From density inequalities to an energy bound: the francium atom

The francium atom has 87 electrons and a fixed nucleus, with H = Σᵢ(−½∇ᵢ² − 87/rᵢ) + W (continuum, nonrelativistic, atomic units), where W sums 1/rᵢⱼ over 3741 pairs. A state with density ρ has kinetic energy T ≥ K∫ρ^(5/3) with K = 2.235 (Lieb–Thirring, with Frank, Hundertmark, Jex and Nam's constant), and ⟨W⟩ ≥ D(ρ) − C∫ρ^(4/3) with C = 1.68 (Lieb–Oxford), where D is the Hartree energy. Use them to bound Fr's lowest energy E.

Bounds are rounded outwards (lower ones down, upper ones up). Gaps and percentages come from the printed numbers.

The Hartree–Fock determinant [Rn] 7s ²S gives E ≤ −22475. It has T = 22476 against K∫ρ^(5/3) = 16714, and a repulsion 394 below its Hartree energy against the allowance C∫ρ^(4/3) = 864 (ρ spherically averaged). So Lieb–Thirring gives away 5762, or 26% of T, and Lieb–Oxford 470.

Without W, Lieb–Thirring gives E ≥ −1.471 × 87² × 87^(1/3) ≥ −49336, where the exact shells give −87²(2/2 + 8/8 + 18/18 + 32/32 + 27/50) ≥ −34364. To keep W, use D(ρ) ≥ ∫Vρ − D(σ), which drops D(ρ − σ) ≥ 0. Here σ is a sum of Gaussians of charges q and radii a, with the potential V = Σq erf(r/a)/r. Then E ≥ 87μ − D(σ) + ∫min[Kρ^(5/3) − Cρ^(4/3) − (87/r − V + μ)ρ], minimized over ρ at each point. With (q, a) = (2.6, 0.012), (13.6, 0.057), (34.3, 0.19), (34.1, 0.61) and μ = −1.4, E ≥ −34264. That beats the bare shells by 100.

Instead, apply Lieb–Thirring only to a share ε of T, just to tame the concave term, and keep the rest exact. As f(ρ) = εKρ^(5/3) − Cρ^(4/3) ≥ −C²ρ/(4εK), that costs about εT + 87C²/(4εK) = 22476ε + 27.5/ε, which suggests ε ≈ 0.035. The full bound is best at ε = 0.034, which leaves 87 electrons in h = −0.483∇² − 87/r + V − C²/(0.136K), a shift of about 9.29. Then (q, a) = (1.2, 0.0098), (5.4, 0.039), (16.1, 0.11), (37.8, 0.32), (24.3, 1.1) gives D(σ) ≤ 8884.54 (the unrounded sum of self-energies near 58.6, 298, 940, 1781, 214 and cross terms near 182, 197, 160, 29.9, 841, 714, 135, 2029, 399, 905) and, per electron, the lower bounds 1s² −3380.63, 2s² −581.68, 2p⁶ −560.81, 3s² −148.31, 3p⁶ −138.45, 3d¹⁰ −120.16, 4s² −41.51, 4p⁶ −37.16, 4d¹⁰ −29.13, 4f¹⁴ −18.19, 5s² −15.62, 5p⁶ −14.05, 5d¹⁰ −11.38, 6s² −10.06, 6p⁶ −9.80, 7s −9.60, so E ≥ −14788.20 − 8884.54 ≥ −23673.

A better line under f is a tangent to its convex envelope g, taken at the local value of σ: f(ρ) ≥ g(σ) + g′(σ)(ρ − σ). For ε = 0.051, g = f above ρ = (C/(2εK))³ = 400, where the determinant has about 22 electrons. Now h = −0.4745∇² − 87/r + V + g′(σ), with (q, a) = (0.18, 0.0053), (1.2, 0.012), (5.4, 0.042), (16.2, 0.11), (36.9, 0.32), (24, 1). The tables give its terms at a few radii (adding V's parts as rounded), and then its filled levels beside the unscreened ones.

r | σ | V | g′(σ)
0.01 | 83200 | 18 + 91 + 142 + 166 + 130 + 27 = 574 | 264
0.03 | 10300 | 6 + 40 + 124 + 162 + 130 + 27 = 489 | 41.2
0.1 | 1190 | 2 + 12 + 54 + 130 + 126 + 27 = 351 | −2.40
0.3 | 89.2 | 0.6 + 4.0 + 18.0 + 54.0 + 100.3 + 26.3 = 203.2 | −6.19
1 | 1.6 | 0.2 + 1.2 + 5.4 + 16.2 + 36.9 + 20.2 = 80.1 | −6.19
3 | under 0.001 | 0.06 + 0.40 + 1.80 + 5.40 + 12.30 + 8.00 = 27.96 | −6.19
10 | under 0.001 | 0.02 + 0.12 + 0.54 + 1.62 + 3.69 + 2.40 = 8.39 | −6.19

subshell | electrons | −87²/(1.898n²) | determinant's orbital energy | level ≥
1s | 2 | −3988 | −3309 | −3242.92
2s | 2 | −997 | −572 | −563.41
2p | 6 | −997 | −552 | −545.64
3s | 2 | −443 | −143 | −143.78
3p | 6 | −443 | −133 | −134.98
3d | 10 | −443 | −115 | −118.07
4s | 2 | −249 | −35.6 | −38.20
4p | 6 | −249 | −31.1 | −34.14
4d | 10 | −249 | −22.8 | −26.45
4f | 14 | −249 | −11.3 | −15.89
5s | 2 | −160 | −7.58 | −12.42
5p | 6 | −160 | −5.83 | −10.94
5d | 10 | −160 | −2.81 | −8.40
6s | 2 | −111 | −1.13 | −7.28
6p | 6 | −111 | −0.629 | −7.02
6d | 1 | −111 | empty | −6.70

With D(σ) ≤ 8925.55 (the unrounded sum of self-energies near 2.44, 47.9, 277, 952, 1698, 230 and cross terms near 18.6, 25.9, 29.9, 23.4, 4.87, 167, 198, 156, 32.5, 838, 697, 146, 1993, 436, 952) and ∫[σg′(σ) − g(σ)] ≤ 334.61, E ≥ −14170.70 − 8925.55 − 334.61 ≥ −23431. Other shares, with σ refitted, give:

ε | constant shift: E ≥ | tangent: E ≥ | gain
0.01 | −25057 | −25053 | 4
0.03 | −23686 | −23555 | 131
0.1 | −24816 | −23612 | 1204
0.2 | −27747 | −24226 | 3521

Evaluating each step in the determinant splits the gap (uncertified):

step | constant, ε = 0.034 | tangent, ε = 0.051
Lieb–Oxford | 470 | 470
Lieb–Thirring on εT | 196 | 294
replacing f by a line | 512 | 177
D(ρ − σ) | 3 | 3
the rest (orbital relaxation, mesh and rounding) | 17 | 12

The pointwise, constant and tangent bounds miss the determinant by 52%, 5.3% and 4.3% of its energy. In the last, Lieb–Oxford causes 49% of the gap. The bound −23431 closes 92% of the bare shells' gap. Onsager's smearing, which needs no share of T, gives the best bound, E ≥ −22859. The pointwise, constant and tangent bounds took 0.5, 1 and 10 seconds, but the constant one started from the σ of Onsager's bound, which took 8.